Stability against breakup of charges (+3, +3, −2, −2, −2) of masses (∞, 3, 1, 1, 1)

Five point charges move in continuous three-dimensional space, with H = Σ pᵢ²/2mᵢ + Σᵢ<ⱼ qᵢqⱼ/rᵢⱼ and ħ = 1. Particles 1 to 5 have charges +3, +3, −2, −2, −2 and masses ∞, 3, 1, 1, 1. E is the bottom of the spectrum. No exclusion principle is imposed, as if identical particles were bosons or all had different internal states. Labels such as 13 name groups of particles. Is there a bound state, and by how much?

All bounds are rounded outwards (lower ones down, upper ones up). Percentages come from the printed numbers and, except the first trial function's, are rounded down.

By the HVZ theorem the continuum starts at the lowest breakup into two fragments. A trial energy proves binding only against lower bounds on those. A fragment with no attraction counts as 0, and a pair with attraction −g/r and ν = 1/mᵢ + 1/mⱼ has −g²/(2ν). Triples are bounded below by a verified local energy (Barta) or by their pairs, and quadruples by a splitting into triples. Upper bounds come from Gaussians or from their own breakups. Rounded outwards:
13, 14, 15: g = 6, ν = 1, energy −18
23, 24, 25: g = 6, ν = 4/3, energy −13.5
123, 124, 125: [−18.026, −18.000], not shown to be below its pair 13
134, 135, 145: [−23.495, −23.444], at least 30% below its pair 13
234, 235, 245: [−17.495, −17.451], at least 29% below its pair 23
1234, 1235, 1245: [−36.099, −31.500]
1345: [−27.037, −23.444]
2345: [−20.277, −17.451]

The breakups, up to symmetry, are:
fragments | their charges | energy
134 + 25 | −1, +1 | [−36.995, −36.944]
234 + 15 | −1, +1 | [−35.495, −35.451]
1234 + 5 | +2, −2 | [−36.099, −31.500]
1345 + 2 | −3, +3 | [−27.037, −23.444]
123 + 45 | +4, −4 | [−18.026, −18.000]
2345 + 1 | −3, +3 | [−20.277, −17.451]
345 + 12 | −6, +6 | 0
The lowest is 134 + 25. If the lowest breakup has oppositely charged fragments, their 1/r tail binds them. Here every breakup is of that type. So the system is bound whatever a trial function gives.

A first trial function is exp(−Σ aᵢⱼrᵢⱼ²), with a₁₃ = a₁₄ = a₁₅ = 3.9, a₂₃ = a₂₄ = a₂₅ = 1.7 and the rest zero. Its kinetic energy is (3/2)Σaν ≈ (3/2)(3 × 3.9 × 1 + 3 × 1.7 × 4/3) ≈ 27.8. Each ⟨1/r⟩ is √(8/(πΩ)), where Ω is the pair's resistance in a network of conductances aᵢⱼ: Ω₁₂ = 0.2815, Ω₁₃ = Ω₁₄ = Ω₁₅ = 0.2045, Ω₂₃ = Ω₂₄ = Ω₂₅ = 0.3151, Ω₃₄ = Ω₃₅ = Ω₄₅ = 0.3571. The potential energy is 9 × 3.008 − 18 × 3.529 − 18 × 2.843 + 12 × 2.670 ≈ −55.6. The total, about −27.8, is 25% short of −36.995.

Sums of such Gaussians, symmetrized and with every aᵢⱼ locally optimized as a random search adds terms, under a growing cap on their widths, give in ball arithmetic the upper bounds U. Margins are relative, and rounded down.
Gaussians | U | margin below −36.995 | below −36.944 (no proof) | seconds
1 | −34.8 | −5.94% | −5.81% | 0.03
4 | −40.2 | 8.66% | 8.81% | 0.1
12 | −41.7 | 12.7% | 12.8% | 0.8
35 | −42.122 | 13.8% | 14.0% | 2.5
100 | −42.190 | 14.0% | 14.1% | 8.9
300 | −42.200 | 14.0% | 14.2% | 50

U first passes −36.995 with four Gaussians. The system is bound, by at least 5.20. A separate splitting of H into triples gives E ≥ −59.28, so the binding energy is at most 22.4.

In the last trial state (⟨1/r⟩ is rounded so as to raise the energy, and ⟨r⟩ is uncertified):
pairs | qᵢqⱼ | ⟨1/r⟩ | ⟨r⟩ | ⟨r⟩ of the pair alone
12 | +9 | 2.6891 | 0.430 | –
13, 14, 15 | −6 | 4.2834 | 0.363 | 0.250
23, 24, 25 | −6 | 3.4571 | 0.424 | 0.333
34, 35, 45 | +4 | 2.5607 | 0.513 | –